Weighted clusters for the transverse-field Ising ferromagnet on the honeycomb lattice with third-neighbour bonds, J = (−1, −0.4), h = 3

Spins 1/2 with Pauli matrices X, Y, Z sit on the infinite honeycomb lattice with third-neighbour bonds. Its 2D cell has two sites (A1, A2), and A2(−1,0) is A2 shifted by (−1,0) cells. Each cell's six bonds form two symmetry classes:
class 1, J₁ = −1: A1–A2, A1–A2(−1,0), A1–A2(0,−1) (first neighbours, making a connected net)
class 2, J₂ = −0.4: A1–A2(1,−1), A1–A2(−1,1), A1–A2(−1,−1) (third neighbours, making separate nets)
H = Σ J ZᵢZⱼ − h Σ Xᵢ counts each bond once, with h = 3. Bound the ground-state energy per site, e.

Bounds are rounded outwards (lower ones down, upper ones up), and a tiny safety margin can shift even round values. Unless stated otherwise, gaps and percentages come from the printed numbers.

Let z₁, z₂ be the means of ⟨ZZ⟩ over each class and x that of ⟨X⟩ over the sites. Then e = −1.5 z₁ − 0.6 z₂ − 3x. A site's X term anticommutes with its half of its bonds, of norm 2.1. Their squares add, so e ≥ −√(3² + 2.1²) ≥ −3.6620.

Any state bounds e from above. These repeat a unit along the given cell vectors, perhaps with commuting or disjoint gates on top, so that interval arithmetic can evaluate them on the infinite lattice.
optimized unit | repeated by | e ≤
two unentangled spins | (1,0) (0,1) | −3.1714
two spins with 6 commuting gates exp(−iθSᶻSᶻ), one a bond, in local axes | (1,0) (0,1) | −3.2063
one 16-site cluster | (3,−2) (1,2) | −3.1988
one 16-site cluster joined by three 4-site gates | (3,−2) (1,2) | −3.2080

For Anderson's cluster bound, spread one cell's total couplings, −3 for z₁, −1.2 for z₂ and −6 for x, over the matching terms in a cluster, to make an operator W. Averaged over its symmetry copies, ⟨W⟩ = 2e in the ground state, so e ≥ λ/2 for its lowest eigenvalue λ. The weights can be tuned, and other terms added with weights that cancel over equivalent places, since neither changes that average. These are six of 48 clusters tried with tuned weights, each the best trade-off of bound and simplicity in its size range, except IV, picked as a weaker contrast:
I, A1 with four of its six neighbours: A1, A2, A2(−1,−1), A2(−1,0), A2(0,−1)
II, A1 with its six neighbours: A1, A2, A2(−1,0), A2(0,−1), A2(1,−1), A2(−1,1), A2(−1,−1)
III, a class-1 bond with seven of its ten neighbours: A1, A2, A1(1,0), A1(0,1), A2(−1,0), A2(0,−1), A2(−1,−1), A2(1,−1), A2(−1,1)
IV, a hexagon with three of its 19 neighbours: A1, A2(−1,0), A1(0,1), A2(0,1), A1(1,0), A2(1,−1), A2(1,0), A2(0,−1), A2(−1,1)
V, a class-1 bond with eight of its ten neighbours: A1, A2, A1(1,0), A1(0,1), A2(−1,0), A2(0,−1), A1(1,−1), A1(−1,1), A2(1,−1), A2(−1,1)
VI, A1 with its six neighbours and six further sites: A1, A2, A2(−1,0), A2(0,−1), A2(1,−1), A2(−1,1), A2(−1,−1), A1(1,0), A1(−1,0), A1(0,1), A1(0,−1), A1(1,−1), A1(−1,1)

The table has certified lower bounds on e, with the number of free weights in brackets. The gap is from a row's best bound to the best trial state's energy, relative to that energy's magnitude, 3.2080.
cluster | sites | bonds by class | equal weights | tuned weights | added pair terms | added three-site terms | gap | seconds
I | 5 | 3+1 | −3.4931 | −3.3409 (4) | −3.3404 (12) | −3.3404 (23) | 4.1% | 0.1
II | 7 | 3+3 | −3.5516 | −3.2929 (2) | −3.2909 (5) | −3.2908 (7) | 2.6% | 0.2
III | 9 | 7+5 | −3.3822 | −3.2729 (10) | −3.2569 (47) | −3.2536 (226) | 1.4% | 38
IV | 9 | 6+6 | −3.3652 | −3.3228 (1) | −3.2965 (7) | −3.2962 (21) | 2.7% | 0.7
V | 10 | 11+6 | −3.3025 | −3.2658 (6) | −3.2582 (26) | −3.2579 (125) | 1.6% | 15
VI | 13 | 15+9 | −3.2891 | −3.2468 (6) | −3.2395 (33) | not run | 0.98% | 29
On VI, tuned weights close 52% of the gap from −3.2891 and added pair terms 9.0%.

Number the sites of V from 1 to 10. Each row's terms share its weight evenly.
for | terms | equal weight | mean in a ground state of that W | tuned weight
z₁ | 1–2 | −3/11 | 0.483 | −0.9
z₁ | 1–5, 1–6, 2–3, 2–4 | −12/11 | 0.408 | −1.7
z₁ | 3–9, 4–10, 5–8, 6–7 | −12/11 | 0.374 | −0.3
z₁ | 7–9, 8–10 | −6/11 | 0.371 | −0.1
z₂ | 1–9, 1–10, 2–7, 2–8 | −0.8 | 0.377 | −1.1
z₂ | 3–6, 4–5 | −0.4 | 0.346 | −0.1
x | 1, 2 | −1.2 | 0.752 | −3.7
x | 3, 4, 5, 6 | −2.4 | 0.848 | −1.3
x | 7, 8, 9, 10 | −2.4 | 0.851 | −1
Equal weights let x be 0.752 on site 1 but 0.851 on the equivalent site 7. Tuning gives these two terms the weights −1.9 and −0.25, and both means become 0.823 in a mixture of the tuned W's lowest states. With these rounded weights, interval Cholesky factorization proves W ≥ −6.5322, so e ≥ −3.2661. The table's −3.2658 comes from a separate certificate, with the weights tuned to seven decimals.

That optimum still tells apart operators that the lattice makes equivalent. Added terms equalize the sets (a), (b) and (c) in turn, each the best of up to four tried, using nine of the 20 further free weights.
set | added terms | mean just before its turn | weight
(a) | Y₁Y₂ | −0.152 | −1.39
(a) | Y₁Y₅, Y₁Y₆, Y₂Y₃, Y₂Y₄ | −0.134 | 1.09
(a) | Y₃Y₉, Y₄Y₁₀, Y₆Y₇, Y₅Y₈ | −0.126 | 0.12
(a) | Y₇Y₉, Y₈Y₁₀ | −0.121 | 0.18
(b) | Z₁Z₃, Z₁Z₄, Z₂Z₅, Z₂Z₆ | 0.343 | 0.19
(b) | Z₁Z₇, Z₂Z₉, Z₁Z₈, Z₂Z₁₀ | 0.328 | −0.21
(b) | Z₃Z₄, Z₅Z₆ | 0.351 | −0.01
(b) | Z₅Z₁₀, Z₆Z₉, Z₃Z₇, Z₄Z₈ | 0.360 | 0.03
(c) | X₁X₂ | 0.723 | −1.18
(c) | X₁X₅, X₁X₆, X₂X₃, X₂X₄ | 0.726 | 1.15
(c) | X₃X₉, X₄X₁₀, X₆X₇, X₅X₈ | 0.727 | −0.1
(c) | X₇X₉, X₈X₁₀ | 0.727 | 0.13
The nine earlier weights are now −2.21, −1.11, 0.2, 0.12, −1.2, 0, −4.4, −0.99, −0.61. With this rounding, W ≥ −6.5189, so e ≥ −3.2595, a gain of 0.0066. With unrounded weights, the three steps bring 68%, 18% and 14% of the gain. The table's −3.2582 comes from a separate certificate, with all 26 free weights tuned to seven decimals.

The best lower bound is the table's entry for VI with added pair terms, whose certificate isn't printed. So −3.2395 ≤ e ≤ −3.2080, which is 0.0366 to 0.0681 below the unentangled state's −3.1714. Quantum Monte Carlo on 968 sites at temperature 1/10 gives an uncertified −3.2109 ± 0.0009, 91% of the way from the lower bound to the upper.
uncertified mean | optimum of cluster VI | best trial state | difference × coefficient in e
z₁ | 0.3891 | 0.4453 | −0.0843
z₂ | 0.3501 | 0.4017 | −0.0310
x | 0.8152 | 0.7663 | 0.1467
The last column adds up to 0.0314, which differs from cluster VI's gap of 0.0315 owing to rounding.

Retuning cluster V, without added terms, at other values of h gives these bounds, beside its uncertified means:
h | e ≥ | z₁ | z₂ | x
0 | −2.1001 | 1.00 | 1.00 | 0.00
1 | −2.2197 | 0.94 | 0.94 | 0.24
2 | −2.5900 | 0.75 | 0.74 | 0.51
4 | −4.1596 | 0.20 | 0.17 | 0.94
5 | −5.1157 | 0.14 | 0.11 | 0.97
7 | −7.0759 | 0.09 | 0.06 | 0.99
Used as a trial state at another h, the original ground state has energy e + (−x)(h − 3), which can't be below that row's bound. Since e ≤ −3.2080, h = 4 gives x ≤ (−4.1596 + 3.2080)/(−1) ≤ 0.952 and h = 2 gives x ≥ (−2.5900 + 3.2080)/1 ≥ 0.618.